Completing the square for a Coulomb potential with a 1/r³ core in three dimensions

(a) A particle in three dimensions has H = −∇² + V with V = 1/(4r³) − 4/r (ħ²/2m = 1). E₀ is its lowest energy with angular momentum ℓ = 2. Bound E₀ from below by factorizing H, and from above by a trial state.
(b) As in (a), with V = 1/(4r³) − 8/r.
(c) As in (a), with V = 1/(4r³) − 20/r.

Bounds are rounded outwards (lower ones down, upper ones up). Gaps, and the percentages by which bounds miss, come from the rounded numbers as printed.

(a) Writing ψ = r²Yf(r), with Y a spherical harmonic, makes f a radial function in 7 dimensions, with ∇²f = f″ + 6f′/r and weight r⁶.

For real W(r), integrating ‖f′ + Wf‖² by parts gives H = A†A + U, with A = d/dr + W and U = V + div W − W², where div W = W′ + 6W/r (it is enough to treat f that vanish near r = 0). As A†A ≥ 0, E₀ ≥ inf U, and a number lies under U if the difference can be written with no negative term.

With W = a, U = −a² + (6a − 4)/r + 1/(4r³), and inf U is largest near a = 0.661. For W = 33/50,
  div W = 99/(25r) and W² = 1089/2500
  U = −1089/2500 − 1/(25r) + 1/(4r³)
  r³(U + 221/500) = 4r³/625 − r²/25 + 1/4 = (4/625)r(r − 4)² + (7/625)(r − 32/7)² + 279/17500 ≥ 0
so E₀ ≥ −221/500 = −0.442.

Upper bound. The mean energy of any trial state is at least E₀. Take f = φ = r^(1/15) e^(−2r/3), so that f′/φ = 1/(15r) − 2/3. Averaging over the normalized φ², ⟨rⁿ⁺¹⟩/⟨rⁿ⟩ = (15n + 107)/20, so ⟨1/r³⟩ = 1000/54901, ⟨1/r²⟩ = 100/1771 and ⟨1/r⟩ = 5/23. Then
  kinetic = ⟨4/9 − 4/(45r) + 1/(225r²)⟩ = 4/9 − 4/207 + 4/15939 = 2260/5313
  potential = ⟨−4/r + 1/(4r³)⟩ = −20/23 + 250/54901 = −47490/54901
and E₀ ≤ 2260/5313 − 47490/54901 < −0.439639.

So −0.442000 ≤ E₀ ≤ −0.439639, a gap of 0.54% of the binding energy. Numerically (uncertified) E₀ ≈ −0.4396588. On the same scale the lower bound misses it by 0.53%, and the upper by 0.0045%. In the numerical state, ⟨A†A⟩ makes up 2% of E₀ + 221/500 and ⟨U + 221/500⟩ the other 98%.

(b) With W = a, U = −a² + (6a − 8)/r + 1/(4r³), and inf U is largest near a = 1.31. For W = 21/16,
  div W = 63/(8r) and W² = 441/256
  U = −441/256 − 1/(8r) + 1/(4r³)
  r³(U + 4049/2304) = 5r³/144 − r²/8 + 1/4 = (r − 12/5)²(5r/144 + 1/24) + 1/100 ≥ 0
so E₀ ≥ −4049/2304 > −1.75738.

Upper bound. Take f = φ = r^(1/12) e^(−4r/3), so that f′/φ = 1/(12r) − 4/3. Averaging over the normalized φ², ⟨rⁿ⁺¹⟩/⟨rⁿ⟩ = (6n + 43)/16, so ⟨1/r³⟩ = 4096/28675, ⟨1/r²⟩ = 256/1147 and ⟨1/r⟩ = 16/37. Then
  kinetic = ⟨16/9 − 2/(9r) + 1/(144r²)⟩ = 16/9 − 32/333 + 16/10323 = 5792/3441
  potential = ⟨−8/r + 1/(4r³)⟩ = −128/37 + 1024/28675 = −98176/28675
and E₀ ≤ 5792/3441 − 98176/28675 < −1.74051.

So −1.75738 ≤ E₀ ≤ −1.74051, a gap of 0.97% of the binding energy. Numerically (uncertified) E₀ ≈ −1.740602. On the same scale the lower bound misses it by 0.96%, and the upper by 0.0053%. In the numerical state, ⟨A†A⟩ makes up 5% of E₀ + 4049/2304 and ⟨U + 4049/2304⟩ the other 95%.

(c) With W = a, U = −a² + (6a − 20)/r + 1/(4r³), and inf U is largest near a = 3.19. For W = 16/5,
  div W = 96/(5r) and W² = 256/25
  U = −256/25 − 4/(5r) + 1/(4r³)
  r³(U + 54/5) = 14r³/25 − 4r²/5 + 1/4 = (r − 1)²(14r/25 + 4/25) + (4/25)(r − 3/4)² ≥ 0
so E₀ ≥ −54/5 = −10.8.

With W = b + a/r, U = −b² + (−2ab + 6b − 20)/r + (5a − a²)/r² + 1/(4r³), and inf U is largest near a = −0.122 and b = 3.27. For W = 49/15 − 2/(15r),
  div W = 98/(5r) − 2/(3r²) and W² = 2401/225 − 196/(225r) + 4/(225r²)
  U = −2401/225 + 106/(225r) − 154/(225r²) + 1/(4r³)
  r³(U + 2401/225) = 106r²/225 − 154r/225 + 1/4 = (106/225)(r − 77/106)² + 67/47700 ≥ 0
so E₀ ≥ −2401/225 > −10.6712.

Upper bound. Take f = φ = r^(1/5) e^(−33r/10), so that f′/φ = 1/(5r) − 33/10. Averaging over the normalized φ², ⟨rⁿ⁺¹⟩/⟨rⁿ⟩ = (5n + 37)/33, so ⟨1/r³⟩ = 121/64, ⟨1/r²⟩ = 121/96 and ⟨1/r⟩ = 33/32. Then
  kinetic = ⟨1089/100 − 33/(25r) + 1/(25r²)⟩ = 1089/100 − 1089/800 + 121/2400 = 2299/240
  potential = ⟨−20/r + 1/(4r³)⟩ = −165/8 + 121/256 = −5159/256
and E₀ ≤ 2299/240 − 5159/256 = −40601/3840 < −10.5731.

So −10.6712 ≤ E₀ ≤ −10.5731, a gap of 0.93% of the binding energy. Numerically (uncertified) E₀ ≈ −10.57447. On the same scale the lower bounds −10.8000 and −10.6712 miss it by 2.1% and 0.91%, and the upper by 0.013%. In the numerical state, and for the last W, ⟨A†A⟩ makes up 4% of E₀ + 2401/225 and ⟨U + 2401/225⟩ the other 96%.